Ground-state bootstrap of a Fermi–Pasta–Ulam–Tsingou chain with fixed ends

On the whole of ℝ², with ħ = 1, H = ½(p_x² + p_y²) + V and
  V = [x⁴ + (y − x)⁴ + y⁴] − 3y².
Bound the ground energy E₀ on both sides.

Bounds, including derived ones, are rounded outwards (lower ones down, upper ones up). Widths and growth factors come from the printed numbers, and keep two significant digits.

Expanded, V = 2x⁴ − 4x³y + 6x²y² − 4xy³ + 2y⁴ − 3y². The ground state is invariant under (x, y) → (−x, −y). The partial derivatives of V are
  V_x = 8x³ − 12x²y + 12xy² − 4y³
  V_y = −4x³ + 12x²y − 12xy² + 8y³ − 6y
Stationarity, ⟨[H, O]⟩ = 0, gives
  O = xp_x: ⟨p_x²⟩ = 8⟨x⁴⟩ − 12⟨x³y⟩ + 12⟨x²y²⟩ − 4⟨xy³⟩
  O = yp_y: ⟨p_y²⟩ = −4⟨x³y⟩ + 12⟨x²y²⟩ − 12⟨xy³⟩ + 8⟨y⁴⟩ − 6⟨y²⟩
  O = xp_y − yp_x: −4⟨x⁴⟩ + 4⟨x³y⟩ − 4⟨xy³⟩ + 4⟨y⁴⟩ − 6⟨xy⟩ = 0
So E₀ = ⟨ε⟩, with ε = 6x⁴ − 12x³y + 18x²y² − 12xy³ + 6y⁴ − 6y².

Every state has ⟨O†O⟩ ≥ 0, and the ground state also has ⟨O†[H, O]⟩ ≥ 0, as O cannot lower its energy. For O = ∂_x + W, with a polynomial W, these are ⟨P⟩ ≥ 0 and ⟨N⟩ ≥ 0, where
  P = xV_x + W² − W_x, N = ½V_xx − 2WV_x + 0.5|∇W|², and likewise in the other variables.

From below:
  O = ∂_x + 2.6x − 1.1y: P₁ = 8x⁴ − 12x³y + 12x²y² − 4xy³ + 6.76x² − 5.72xy + 1.21y² − 2.6
  O = ∂_y − 1.1x + y: P₂ = −4x³y + 12x²y² − 12xy³ + 8y⁴ + 1.21x² − 2.2xy − 5y² − 1
  ε − 0.5P₁ − 0.5P₂ = 2x⁴ − 4x³y + 6x²y² − 4xy³ + 2y⁴ − 3.985x² + 3.96xy − 4.105y² + 1.8
This equals −0.4 + vᵀGv, where the positive pivots of G's Gaussian elimination show that it is a sum of squares:
  v = (y², xy, x², 1), G = [2, −2, 1.9, −2.0525; −2, 2.2, −2, 1.98; 1.9, −2, 2, −1.9925; −2.0525, 1.98, −1.9925, 2.2], pivots ≈ 2.0, 0.20, 0.15, 0.024
Hence E₀ ≥ −0.4.

From above:
  O = ∂_x + 3.46x − 0.324y: N₃ = −55.36x⁴ + 88.224x³y − 90.816x²y² + 35.456xy³ − 2.592y⁴ + 12x² − 12xy + 6y² + 6.038288
  O = ∂_y − 0.324x + 1.84y: N₄ = −2.592x⁴ + 22.496x³y − 51.936x²y² + 49.344xy³ − 29.44y⁴ + 6x² − 15.888xy + 34.08y² − 1.254712
  −ε − 0.14N₃ − 0.23N₄ = 2.34656x⁴ − 5.52544x³y + 6.65952x²y² − 4.31296xy³ + 1.13408y⁴ − 3.06x² + 5.33424xy − 2.6784y² − 0.55677656
This equals −2.2 + vᵀGv:
  v = (y², xy, x², 1), G = [1.13408, −2.15648, 1.1, −1.3392; −2.15648, 4.45952, −2.76272, 2.66712; 1.1, −2.76272, 2.34656, −1.53; −1.3392, 2.66712, −1.53, 1.64322344], pivots ≈ 1.1, 0.36, 0.025, 0.020
Hence E₀ ≤ 2.2.

Give weight 1 to x and y and weight 2 to each momentum. Both conditions, for all O up to a total weight, and stationarity, for products of two such O, form a semidefinite program in the moments. Its least and greatest ⟨H⟩ bound E₀, and its duals are checked exactly. The width between the bounds is relative to the zero-point energy, E₀ − min V ≈ 2.68.

constraints | free moments | lower | upper | width | seconds
⟨V⟩ with position moments only | 8 | −2.0001 | none | — | 0.02
weight 2, without ⟨O†[H, O]⟩ ≥ 0 | 7 | −0.33 | none | — | 0.02
weight 2 (8 operators) | 7 | −0.33 | 1.42 | 0.65 | 0.04
weight 3 (16 operators) | 15 | 0.628 | 0.96 | 0.12 | 0.07
weight 4 (30 operators) | 24 | 0.68237 | 0.751 | 0.026 | 0.2
weight 5 (50 operators) | 39 | 0.6829182 | 0.68309 | 6.4×10⁻⁵ | 0.7
weight 6 (80 operators) | 55 | 0.68292702 | 0.68292728 | 9.7×10⁻⁸ | 2

Trial states give E₀ ≤ 1.05 (Hartree product) and E₀ ≤ 0.68292710 (44 oscillator states a variable). The bootstrap's upper bound passes the first at weight 3.

With constraints left out at weight 5, each bound's distance from the opposite end of the best interval, [0.68292702, 0.68292710], grows by the factor in brackets:

restriction | lower | upper
momenta appear in no product | 0.607 (×8500) | 1.07 (×2400)
no product of two momenta | 0.68248 (×50) | 0.773 (×550)
⟨O†O⟩ only without momenta | 0.68282 (×12) | 0.697 (×86)
⟨O†O⟩ only to weight 4 | 0.682876 (×5.7) | 0.6929 (×61)
no O of weight 5 acts on y | 0.68242 (×57) | 0.738 (×340)

The same constraints bound other means. The further columns are uncertified.

mean of | certified at weight 5 | a loose optimum at weight 2, without ⟨O†[H, O]⟩ ≥ 0 | Hartree product state
x² | [0.32252, 0.32258] | 0.4027 | 0.35
y² | [0.63917, 0.63931] | 1.11 | 0.71
xy | [0.28298, 0.28307] | 0.49 | 0.31
x⁴ | [0.26464, 0.26470] | 0.3054 | 0.29
p_x² | [1.31410, 1.31421] | 1.31 | 1.54

The loose optimum has ⟨x⁴⟩/⟨x²⟩² = 1.88, while the true ratio is in [2.543, 2.545]. The covariance of x and y is in [0.28298, 0.28307], so they are correlated. The variance of x is at least 0.322, so the dipole sum rule makes its polarizability at least 4 × 0.322² ≥ 0.414.